Bottom of the lowest band, from local energies, in a base-centred orthorhombic lattice with space group Cmcm

A particle in the infinite continuum has H = −∇² + V, where

V = 4 C₁ − 5 C₂ + 2.5 C₃
C₁ = cos x cos y
C₂ = cos x sin y sin z
C₃ = cos 2y

The coordinates are the phases bᵢ·r of the conventional cell's reciprocal basis, so ∇² = ∂x² + 0.75∂y² + 1.25∂z², with energies in units of ħ²b₁²/2m. Reciprocal vectors G = (h, j, l) have integer entries with h + j even, and |G|² = h² + 0.75j² + 1.25l². Bound the least energy E₀, which is measured from V's mean.

Bounds are rounded outwards (lower ones down, upper ones up). Percentages come from the printed numbers.

Term by term V ≥ −(4×1 + 5×1 + 2.5×1) = −11.5, and subdividing the cell proves V ≥ v = −8.04. To improve on E₀ ≥ −8.04, write H = (∇ + ∇S)†·(∇ + ∇S) + ε, with S real and periodic. Here ε = V + ∇²S − |∇S|² is the local energy of exp(−S). The first term is nonnegative and annihilates exp(−S), so min ε ≤ E₀ ≤ max ε (Barta).

Build S from C₁, C₂ and C₃. Each symmetrized wave C below has −∇²C = tC, so its coefficient in ∇Cᵢ·∇Cⱼ is that in CᵢCⱼ times (tᵢ + tⱼ − t)/2.

wave | t | size at most
C₁ | 1.75 | 1
C₂ | 3 | 1
C₃ | 3 | 1
C₄ = cos 2x | 4 | 1
C₅ = sin 2y sin z | 4.25 | 1
C₆ = cos 2z | 5 | 1
C₇ = cos 2x cos 2y | 7 | 1
C₈ = cos x cos 3y | 7.75 | 1
C₉ = cos 2y cos 2z | 8 | 1
C₁₀ = cos 2x sin 2y sin z | 8.25 | 1
C₁₁ = cos 2x cos 2z | 9 | 1
C₁₂ = cos x sin 3y sin z | 9 | 1
C₁₃ = cos 2x cos 2y cos 2z | 12 | 1
C₁₄ = cos 4y | 12 | 1

C₁² = 1/4 + (1/4) C₃ + (1/4) C₄ + (1/4) C₇, so |∇C₁|² = 7/16 + (1/16) C₃ − (1/16) C₄ − (7/16) C₇
C₁C₂ = (1/4) C₅ + (1/4) C₁₀, so ∇C₁·∇C₂ = (1/16) C₅ − (7/16) C₁₀
C₁C₃ = (1/2) C₁ + (1/2) C₈, so ∇C₁·∇C₃ = (3/4) C₁ − (3/4) C₈
C₂² = 1/8 − (1/8) C₃ + (1/8) C₄ − (1/8) C₆ − (1/8) C₇ + (1/8) C₉ − (1/8) C₁₁ + (1/8) C₁₃, so |∇C₂|² = 3/8 − (3/16) C₃ + (1/8) C₄ − (1/16) C₆ + (1/16) C₇ − (1/8) C₉ + (3/16) C₁₁ − (3/8) C₁₃
C₂C₃ = −(1/2) C₂ + (1/2) C₁₂, so ∇C₂·∇C₃ = −(3/4) C₂ − (3/4) C₁₂
C₃² = 1/2 + (1/2) C₁₄, so |∇C₃|² = 3/2 − (3/2) C₁₄

For S = s₁C₁ + s₂C₂ + s₃C₃, ε has mean −0.4375 s₁² − 0.375 s₂² − 1.5 s₃², and its terms include C₁ times 4 − 1.75 s₁ − 1.5 s₁s₃, C₂ times −5 − 3 s₂ + 1.5 s₂s₃ and C₃ times 2.5 − 3 s₃ − 0.0625 s₁² + 0.1875 s₂².

The coefficients 16/7, −5/3 and 5/6 would make ∇²S cancel V. Tuned for a term-by-term estimate, S = 0.78 C₁ − 0.58 C₂ + 0.21 C₃ gives
ε = −0.458475 + 2.3893 C₁ − 3.4427 C₂ + 1.89505 C₃ − 0.004025 C₄ + 0.05655 C₅ + 0.021025 C₆ + 0.24515 C₇ + 0.2457 C₈ + 0.04205 C₉ − 0.39585 C₁₀ − 0.063075 C₁₁ − 0.1827 C₁₂ + 0.12615 C₁₃ + 0.06615 C₁₄.
The waves add up to at most 9.176 in size, so E₀ ≥ −9.64, which is no better than v.

Tuned for the true minimum, S = 0.82 C₁ − 1.1 C₂ + 0.4 C₃ gives
ε = −0.987925 + 2.073 C₁ − 2.36 C₂ + 1.48485 C₃ − 0.109225 C₄ + 0.11275 C₅ + 0.075625 C₆ + 0.21855 C₇ + 0.492 C₈ + 0.15125 C₉ − 0.78925 C₁₀ − 0.226875 C₁₁ − 0.66 C₁₂ + 0.45375 C₁₃ + 0.24 C₁₄.
Subdivision proves −3.81 ≤ ε ≤ 4.0 everywhere.

Since min ε is concave in S, it can be maximized numerically, and then proved by subdivision. The listed waves join S in order of their terms' sizes in the last ε above. The shortfall is measured from the upper end of −2.958 ≤ E₀ ≤ −2.957, which Ritz's method and a Schur complement give in 701 fully symmetric functions (the ground state is positive, so it has that symmetry).

waves in S | rounded coefficients of C₁, C₂, C₃ | E₀ ≥ | relative shortfall | time
C₁, C₂ and C₃ | 0.82, −1.1, 0.40 | −3.81 | 29% | 0.2 s
+ C₁₀, C₁₂ | 0.78, −1.2, 0.51 | −3.67 | 24% | 0.6 s
+ C₈, C₁₃, C₁₄ | 0.88, −1.4, 0.50 | −3.47 | 17% | 2.0 s
+ C₄, C₅, C₆, C₇, C₉, C₁₁ | 0.96, −1.5, 0.51 | −3.23 | 9.2% | 0.7 s
+ 14 more from the previous row's ε | 1.1, −1.7, 0.60 | −3.07 | 3.8% | 0.97 s

Second-order perturbation theory gives −4²×(1/4)/1.75 − 5²×(1/8)/3 − 2.5²×(1/2)/3 ≈ −4.369, which is provably too low, by about 48% of |E₀|.

Scale V by λ, and compare the first row's bound and relative shortfall with those of the Schur complement on the 4 functions of least t, which lowers λV among the rest to a floor proved afresh for each λ. Barta's bounds use the unrounded coefficients.

λ | E₀ at most | floor of λV | rounded coefficients in S | Barta | Schur
0.25 | −0.2409 | −2.01 | 0.36, −0.41, 0.16 | −0.450 (87%) | −0.2483 (3.1%)
1 | −2.957 | −8.04 | 0.82, −1.1, 0.40 | −3.81 (29%) | −5.38 (82%)
4 | −21.1 | −32.2 | 1.7, −2.6, 0.84 | −22.4 (6.2%) | −33.8 (60%)
16 | −105.9 | −129 | 3.3, −5.4, 1.7 | −107.6 (1.6%) | −151 (43%)

Barta's bound is the higher only at λ = 1, 4 and 16.